The magnetization curve of a spin-½ Heisenberg strip with three sites, one triangle and one square per cell

Each cell n ∈ ℤ has spins aₙ, bₙ and cₙ of length ½ (ħ = 1), and

H = H₀ − h Sᶻ_total, with H₀ = Σₙ [aₙ·bₙ + aₙ·aₙ₊₁ + aₙ·bₙ₊₁ + bₙ·cₙ₊₁ + cₙ·cₙ₊₁ + cₙ·aₙ₊₂].

Bound M, the ground state's Sᶻ per cell, for h ≥ 0.

Bounds on energies, M and h are rounded outwards (lower ones down, upper ones up). Widths come from the printed bounds.

Let e(h) be the ground-state energy per cell. At h = 2.1, the translates of

K = a₃·b₃ + a₂·a₃ + a₂·b₃ + b₁·c₂ + c₁·c₂ + c₁·a₃ − aᶻ₂ − 1.1 aᶻ₃ − 1.1 bᶻ₁ − bᶻ₃ − 0.8 cᶻ₁ − 1.3 cᶻ₂

add up to H. The cluster also holds b₂, which this operator leaves free but the sectors count. The lowest sectors of K begin at −2.412 for total Sᶻ = −½ (35 states), −2.8512 for ½ (35), −2.8512 for 3/2 (21) and −2.733 for 5/2 (7). So e(2.1) ≥ −2.852.

Below, L ≤ e comes in the same way from clusters of up to ten spins, with the best added operator that cancels between translates. These are separate certificates, which are not printed, and L(2.1) = −2.503 improves on the bound from K. A matrix-product state with ⟨H₀⟩ ≤ ε and magnetization m (both rounded safely) gives e ≤ U = ε − hm, rounded up. Reversing all spins shows that M ≥ 0 for h > 0. A ground state at h is a trial state at h′, so (h′ − h)M ≤ U(h) − L(h′), and the best h′ on each side gives the last column. A cluster certificate proves M = 1.5 for h > 3.841.

h | ε | m | U | L | proved M
0 | −1.5791 | 0 | −1.5791 | −1.735 | within ±0.33
0.3 | −1.5637 | 0.0904 | −1.5908 | −1.746 | 0 to 0.47
0.6 | −1.4841 | 0.2651 | −1.6431 | −1.786 | 0 to 0.57
0.9 | −1.3055 | 0.5 | −1.7555 | −1.873 | 0.02 to 0.63
1.2 | −1.3055 | 0.5 | −1.9055 | −2.006 | 0.19 to 0.67
1.5 | −1.3055 | 0.5 | −2.0555 | −2.157 | 0.30 to 0.75
1.8 | −1.0565 | 0.6504 | −2.2272 | −2.317 | 0.39 to 0.85
2.1 | −0.8681 | 0.747 | −2.4368 | −2.503 | 0.47 to 0.95
2.4 | −0.6421 | 0.8474 | −2.6758 | −2.732 | 0.59 to 1.03
2.7 | −0.3806 | 0.95 | −2.9456 | −3.001 | 0.73 to 1.11
3 | −0.0978 | 1.0493 | −3.2457 | −3.289 | 0.85 to 1.21
3.3 | 0.2274 | 1.1524 | −3.5755 | −3.608 | 0.95 to 1.30
3.6 | 0.6436 | 1.2729 | −3.9388 | −3.966 | 1.10 to 1.38
3.9 | 1.5 | 1.5 | −4.35 | −4.35 | 1.5

The trial states stay at m ≈ 1/2 (1/3 of saturation) from h = 0.9 to 1.5, but with U − L up to 0.1175 there, M is held only loosely. The trial state at h = 0.9 has, averaged over n, ⟨aᶻₙ⟩ = 0.002, ⟨bᶻₙ⟩ = 0.428, ⟨cᶻₙ⟩ = 0.069, ⟨aₙ·bₙ⟩ = −0.097, ⟨aₙ·aₙ₊₁⟩ = −0.315, ⟨aₙ·bₙ₊₁⟩ = −0.041, ⟨bₙ·cₙ₊₁⟩ = −0.123, ⟨cₙ·cₙ₊₁⟩ = −0.301 and ⟨cₙ·aₙ₊₂⟩ = −0.429.

At h = 1.2, the rows 0.6 and 2.1 give (−1.786 + 1.9055)/0.6 ≤ M ≤ (−1.9055 + 2.503)/0.9. That interval depends on the cluster (a run of sites in the order a₁, b₁, c₁, a₂, …) as follows.

best of up to three clusters of each length, by the sum of both L | L(0.6) | L(2.1) | M(1.2) | width, as a part of saturation | time
a₁…a₃ | −2.297 | −2.749 | 0 to 0.94 | 63% | 0.2 s
c₁…a₄ | −2.292 | −2.59 | 0 to 0.77 | 51% | 0.4 s
b₁…a₄ | −1.919 | −2.553 | 0 to 0.72 | 48% | 1 s
first table (up to 10 spins) | −1.786 | −2.503 | 0.19 to 0.67 | 32% | 8 s

The rounded table can't prove an exactly flat plateau, but it limits how wide one can be. A state of magnetization M has ⟨H₀⟩ ≥ L + hM for every row of the first table. To be a ground state it must lie at or below every trial energy, which is possible only between the fields listed here for chosen values of M.

M | ⟨H₀⟩ ≥ | lowest h | highest h
0 | −1.735 | 0 | (−1.3055 + 1.735)/0.5 ≤ 0.86
1/2 | −1.406 | (−1.406 + 1.5637)/(0.5 − 0.0904) ≥ 0.38 | (−0.8681 + 1.406)/(0.747 − 0.5) ≤ 2.18
1 | −0.289 | (−0.289 + 0.6421)/(1 − 0.8474) ≥ 2.31 | (0.2274 + 0.289)/(1.1524 − 1) ≤ 3.39